Closed-form bounds for a C₁₄H₁₄ non-Kekulé diradical with one hexagon in the Hubbard model

The molecule is C₁₄H₁₄, with the SMILES [CH2]C(=C)c1ccc(C([CH2])=CC=C)cc1. Its 14 carbons, numbered in that order, have one π orbital each, and the 14 bonds are 1–2–3, 4–5–6–7–8–9, 10–11–12, 13–14, 2–4, 4–14, 7–13 and 8–10. The Hamiltonian is H = −t Σ hᵢⱼ + U Σ nᵢ↑nᵢ↓, where hᵢⱼ = Σσ (c†ᵢσ cⱼσ + h.c.) hops along a bond. Here t = 1 and U = 6, so energies are in units of t.

We bracket E₀, the lowest energy of this finite lattice model with 14 π electrons, from the bond graph and its spectrum. Working figures are rounded, while bounds come from interval arithmetic.

Bounds are rounded outwards (lower ones down, upper ones up), and working figures to the nearest. Gaps and percentages come from the printed bounds.

The graph is bipartite, with the seven atoms 1, 3, 4, 6, 8, 11 and 13 on one sublattice and seven on the other, so by Lieb's theorem the ground state has spin 0. Its adjacency matrix A has two zero eigenvalues, and the others are ±x, where y = x² solves y⁶ − 14y⁵ + 73y⁴ − 179y³ + 216y² − 121y + 24 = 0. So x = 2.2916, 1.9525, 1.5099, 1.1084, 1 and 0.6542. Dropping the repulsion gives E₀ ≥ −2Σx ≥ −17.034.

Langer and Mattis's bound splits H − 21 by spin, into two copies of Tσ + 1.5Σsᵢ(nᵢσ − ½), where Tσ is one spin's hopping and sᵢ = 2nᵢ,−σ − 1 = ±1 is conserved. With s the diagonal matrix of those signs, each is at least −½tr√(A² + 2.25 − 1.5(As + sA)). Changing sign on one sublattice reverses only the last term, so by concavity it can be dropped:
E₀ ≥ 21 − tr√(A² + 2.25) ≈ 21 − 2(2.7389 + 2.4622 + 2.1283 + 1.8651 + 1.8028 + 1.6365) − 2×1.5 = −7.2676, and the certified bound is E₀ ≥ −7.268.

Counting closed walks avoids the eigenvalues. From tr A² = 28, Jensen's inequality gives E₀ ≥ 21 − 14√(2 + 2.25) ≥ −7.862. The graph has 14 bonds, 18 two-bond paths, 21 three-bond paths, four three-armed stars and one 6-cycle, so tr A⁴ = 2×14 + 4×18 = 100 and tr A⁶ = 2×14 + 12×18 + 6×21 + 12×4 + 12×1 = 430. The Gauss rule with these moments of y = x² has nodes at the roots of 154y² − 805y + 510, 0.7376 and 4.4896, with weights 9.2897 and 4.7103. It can only overestimate √(y + 2.25), whose fourth derivative is negative, so E₀ ≥ −7.286, which recovers 97% of the 0.594 that Jensen lost.

For upper bounds, let the two spins fill the negative levels of −A with opposite staggered potentials ±Δ. At Δ = 2.7, with ω = √(x² + Δ²), each eigenvalue ±x contributes −x²/ω to the hopping energy and Δ/ω to the total staggered moment.

x | eigenvalues | ω | x²/ω | Δ/ω
2.2916 | 2 | 3.5414 | 1.4829 | 0.7624
1.9525 | 2 | 3.3320 | 1.1441 | 0.8103
1.5099 | 2 | 3.0935 | 0.7370 | 0.8728
1.1084 | 2 | 2.9187 | 0.4209 | 0.9251
1.0000 | 2 | 2.8792 | 0.3473 | 0.9378
0.6542 | 2 | 2.7781 | 0.1541 | 0.9719
0.0000 | 2 | 2.7000 | 0.0000 | 1.0000

The hopping energy is −8.5726, and the moment per atom is m = 0.89719. Each atom's double occupancy is (1 − mᵢ²)/4, and uneven moments only lower the total, so this spin-density wave's repulsion is at most 21(1 − m²) ≈ 4.0961, and E₀ ≤ −4.476. A self-consistent unrestricted determinant reaches −4.504, with |n↑ − n↓| = 0.95 (1, 3, 9), 0.94 (12), 0.89 (5, 6, 10, 11, 13, 14) and 0.84 (2, 4, 7, 8) on the atoms in brackets.

A product of singlets puts the six-electron ground state on the hexagon {4, 5, 6, 7, 13, 14} (at most −2.6485) and the two-electron one on 2–3, 8–10 and 11–12 (3 − √13 = −0.6056 each), and leaves one electron on each of atoms 1 and 9. The other five bonds average to zero, so E₀ ≤ −4.465.

With the unrestricted determinant, −7.268 ≤ E₀ ≤ −4.504, a gap of 61% of that state's binding energy from separate atoms. The ground state is also a trial state at any other U′, with energy E₀ + (U′ − 6)D, where D = Σ⟨nᵢ↑nᵢ↓⟩. Langer and Mattis's bound is −12.218 at U′ = 2 and −2.708 at U′ = 20, so (−2.708 + 4.504)/14 ≤ D ≤ (−4.504 + 12.218)/4. The mean double occupancy D/14 therefore lies between 0.009 and 0.138.